Weighted clusters for the spin-1/2 J–Q model on a modulated face-centred cubic lattice, J = (1, 0.6, 0.3), Q = 2

Spins 1/2 sit on an infinite face-centred cubic lattice with a periodic pattern of couplings. Its 3D cell has two sites (A1, A2), and A2(0,1,0) is A2 shifted by (0,1,0) cells. Each cell's twelve bonds form three symmetry classes:
class 1, J₁ = 1: A1–A2, A1–A2(0,1,0), A1–A2(−1,1,0) (making sheets)
class 2, J₂ = 0.6: A1–A2(0,0,1), A1–A2(1,0,1), A1–A2(0,1,1) (making sheets)
class 3, J₃ = 0.3: A1–A1(1,0,0), A1–A1(0,1,0), A1–A1(1,−1,0), A2–A2(1,0,0), A2–A2(0,1,0), A2–A2(1,−1,0) (making sheets)
H = Σ J Sᵢ·Sⱼ − Q Σ R counts each bond once, with Q = 2 and ħ = 1. Each cell has a term R on the rings A1–A1(0,1,0)–A2(1,1,1)–A2(1,0,1), A1–A1(1,−1,0)–A2(1,−1,1)–A2(0,0,1) and A1–A1(1,0,0)–A2(1,1,1)–A2(0,1,1). On a ring 1–2–3–4, R = Π₁₂Π₃₄ + Π₁₄Π₂₃, with the singlet projector Πᵢⱼ = 1/4 − Sᵢ·Sⱼ. Bound the ground-state energy per site, e.

Bounds are rounded outwards (lower ones down, upper ones up). Unless stated otherwise, gaps and percentages come from the printed numbers.

Let c₁, c₂, c₃ be the means of ⟨S·S⟩ over each class and r that of ⟨R⟩ over the rings. Then e = 1.5 c₁ + 0.9 c₂ + 0.9 c₃ − 3r. One bond has S·S = −3/4, 1/4 at total spin 0, 1, with levels −0.75, 0.25 in class 1; −0.45, 0.15 in class 2; −0.225, 0.075 in class 3. R lies between 0 and 3/2. Term by term, e ≥ −(3/2) × 0.75 − (3/2) × 0.45 − 3 × 0.225 − (3/2) × 3 = −6.9750.

Any state bounds e from above. These repeat a unit along the given cell vectors, perhaps with commuting or disjoint gates on top, so that interval arithmetic can evaluate them on the infinite lattice.
optimized unit | repeated by | e ≤
four unentangled spins | (1,0,0) (1,−1,1) (1,−2,0) | −1.275 + 10⁻⁶
one 16-site cluster | (2,−1,1) (1,2,0) (1,−1,−1) | −1.6282
one 16-site cluster joined by four 4-site gates | (2,−1,1) (1,2,0) (1,−1,−1) | −1.8151

For Anderson's cluster bound, spread one cell's total couplings, 3 for c₁, 1.8 for c₂, 1.8 for c₃ and −6 for r, over the matching terms in a cluster, to make an operator W. Averaged over its symmetry copies, ⟨W⟩ = 2e in the ground state, so e ≥ λ/2 for its lowest eigenvalue λ. The weights can be tuned, and other terms added with weights that cancel over equivalent places, since neither changes that average. These are six of 47 clusters tried with tuned weights, each the best trade-off of bound and simplicity in its size range, except II, picked as a weaker contrast:
I, a triangle with four of its 22 neighbours: A1, A1(0,−1,0), A2(0,0,1), A1(−1,0,0), A1(1,−1,1), A2(1,0,1), A2(1,−1,1)
II, A1 with three of its twelve neighbours and four further sites: A1, A2, A2(0,1,0), A2(−1,1,0), A1(0,0,−1), A1(−1,0,−1), A1(−1,1,−1), A2(−1,1,−1)
III, A1 with eight of its twelve neighbours: A1, A2, A1(0,−1,0), A1(1,−1,0), A2(0,0,1), A2(1,0,1), A1(1,0,0), A1(−1,0,0), A2(0,1,1)
IV, A1 with ten of its twelve neighbours: A1, A2, A1(0,−1,0), A1(1,−1,0), A2(0,0,1), A2(1,0,1), A1(1,0,0), A1(−1,0,0), A2(0,1,1), A1(0,1,0), A1(−1,1,0)
V, a tetrahedron with nine of its 24 neighbours: A1, A1(−1,0,0), A1(0,−1,0), A2(0,0,1), A2, A2(−1,0,0), A2(−1,1,0), A1(−1,1,0), A1(−1,−1,0), A2(−1,0,1), A2(−1,1,1), A2(0,1,1), A2(0,−1,1)
VI, a class-2 bond with twelve of its 18 neighbours and two further sites: A1, A2(0,0,1), A1(−1,0,0), A1(0,−1,0), A2(1,0,1), A2(0,1,1), A2(−1,0,0), A1(1,0,1), A1(1,−1,0), A1(−1,1,0), A2(1,−1,1), A2(−1,1,1), A2, A1(0,0,1), A2(−1,1,0), A1(1,−1,1)

The table has certified lower bounds on e, with the number of free weights in brackets. The gap is from a row's best bound to the best trial state's energy, relative to 1.4401, that state's depth below the infinite-temperature energy −0.375.
cluster | sites | bonds by class | equal weights | tuned weights | added pair terms | added four-site terms | gap | seconds
I | 7 | 3+5+6 | −5.2267 | −3.0877 (6) | none free | −3.0790 (13) | 88% | <0.1
II | 8 | 6+6+6 | −3.1109 | none free | none free | none free | 90% | <0.1
III | 9 | 3+7+10 | −5.1232 | −2.9583 (9) | −2.9549 (11) | −2.8137 (56) | 69% | 0.6
IV | 11 | 3+9+15 | −3.5113 | −2.4964 (14) | −2.4889 (21) | not run | 47% | 0.4
V | 13 | 8+11+17 | −2.5487 | −2.3604 (19) | −2.3180 (32) | not run | 35% | 3
VI | 16 | 16+11+20 | −2.5226 | −2.3439 (12) | −2.2986 (22) | not run | 34% | 31
On VI, tuned weights close 25% of the gap from −2.5226 and added pair terms 6.4%. The 7 sites of I beat the 8 of II by 0.0319.

Number the sites of VI from 1 to 16. Each row's terms share its weight evenly.
for | terms | equal weight | mean in a ground state of that W | tuned weight
c₁ | 1–13, 1–15, 2–14, 2–16 | 0.75 | −0.097 | 2.435
c₁ | 3–7, 4–7, 5–8, 6–8 | 0.75 | −0.084 | 0.132
c₁ | 3–15, 4–13, 5–16, 6–14 | 0.75 | 0.003 | 0.107
c₁ | 9–13, 10–15, 11–16, 12–14 | 0.75 | −0.362 | 0.326
c₂ | 1–2 | 9/55 | −0.090 | 1.006
c₂ | 1–5, 1–6, 2–3, 2–4 | 36/55 | −0.234 | 3.557
c₂ | 3–12, 4–11, 5–9, 6–10 | 36/55 | −0.281 | −1.225
c₂ | 9–11, 10–12 | 18/55 | −0.049 | −1.538
c₃ | 1–3, 1–4, 2–5, 2–6 | 0.36 | −0.183 | 2.171
c₃ | 1–9, 1–10, 2–11, 2–12 | 0.36 | 0.014 | 0.965
c₃ | 3–4, 5–6 | 0.18 | −0.029 | 0.068
c₃ | 3–10, 4–9, 5–11, 6–12 | 0.36 | −0.209 | −1.579
c₃ | 7–13, 7–15, 8–14, 8–16 | 0.36 | −0.421 | 0.007
c₃ | 13–15, 14–16 | 0.18 | 0.132 | 0.168
r | 1–9–11–2, 10–1–2–12 | −2 | 0.394 | −2.828
r | 3–1–6–12, 3–10–6–2, 4–1–5–11, 4–9–5–2 | −4 | 0.804 | −3.172
Equal weights let r be 0.394 on 1–9–11–2 but 0.804 on the equivalent 3–1–6–12. Tuning gives these two terms the weights −1.4 and −0.79, and both means become 0.641 in a mixture of the tuned W's lowest states. For total Sᶻ = 2, 3, 4, 5, 6, W's lowest levels are −4.6877, −4.6877, −4.6877, −4.6533, −4.6109, and no other sector goes below the least of them. With these rounded weights, interval Cholesky factorization proves W ≥ −4.6877, so e ≥ −2.3439.

That optimum still tells apart operators that the lattice makes equivalent. Added terms equalize the sets (a), (b) and (c) in turn, each the best of up to four tried, using five of the ten further free weights.
set | added terms | mean just before its turn | weight
(a) | S·S on 1–11, 1–12, 2–9, 2–10 | 0.173 | −0.95
(a) | S·S on 3–6, 4–5 | 0.232 | 0.95
(b) | S·S on 1–8, 2–7 | 0.069 | 0.14
(b) | S·S on 1–14, 1–16, 2–13, 2–15 | 0.014 | 0
(b) | S·S on 3–14, 4–16, 5–13, 6–15 | 0.038 | 0.17
(b) | S·S on 9–16, 10–14, 11–13, 12–15 | −0.201 | −0.31
(c) | S·S on 3–8, 4–8, 5–7, 6–7 | −0.026 | 0.11
(c) | S·S on 9–14, 10–16, 11–15, 12–13 | −0.177 | −0.11
The 16 earlier weights are now 2.51, 0.21, 0.02, 0.26, 1.24, 3.55, −1.56, −1.43, 2.33, 0.87, 0.14, −1.66, −0.02, 0.14, −2.5, −3.5. With this rounding, W ≥ −4.6058, so e ≥ −2.3029, a gain of 0.041. With unrounded weights, the three steps bring 37%, 55% and 8% of the gain. The table's −2.2986 comes from a separate certificate, with all 22 free weights tuned to seven decimals.

The best lower bound is the table's entry for VI with added pair terms, whose certificate isn't printed. So −2.2986 ≤ e ≤ −1.8151, which is 0.5401 to 1.0236 below the unentangled state's −1.275. Diagonalizing 20 sites with periods (3,−1,1) (1,2,0) (1,−1,−1) gives an uncertified −1.9428.
uncertified mean | optimum of cluster VI | best trial state | difference × coefficient in e
c₁ | −0.0884 | −0.0001 | 0.1325
c₂ | −0.2002 | −0.2360 | −0.0322
c₃ | −0.1065 | −0.0420 | 0.0581
r | 0.6300 | 0.5216 | 0.3252
The last column adds up to 0.4836, which differs from cluster VI's gap of 0.4835 owing to rounding.

Retuning cluster V, without added terms, at other values of Q gives these bounds, beside its uncertified means:
Q | e ≥ | c₁ | c₂ | c₃ | r
0.5 | −0.9974 | −0.25 | −0.25 | −0.01 | 0.52
1 | −1.4202 | −0.17 | −0.21 | −0.08 | 0.60
1.5 | −1.8832 | −0.13 | −0.20 | −0.11 | 0.63
2.5 | −2.8439 | −0.09 | −0.19 | −0.12 | 0.65
3 | −3.3306 | −0.08 | −0.19 | −0.12 | 0.65
4 | −4.3095 | −0.07 | −0.19 | −0.13 | 0.65
Used as a trial state at another Q, the original ground state has energy e + (−1.5 r)(Q − 2), which can't be below that row's bound. Since e ≤ −1.8151, Q = 4 gives r ≤ (−4.3095 + 1.8151)/(−3) ≤ 0.832 and Q = 0.5 gives r ≥ (−0.9974 + 1.8151)/2.25 ≥ 0.363.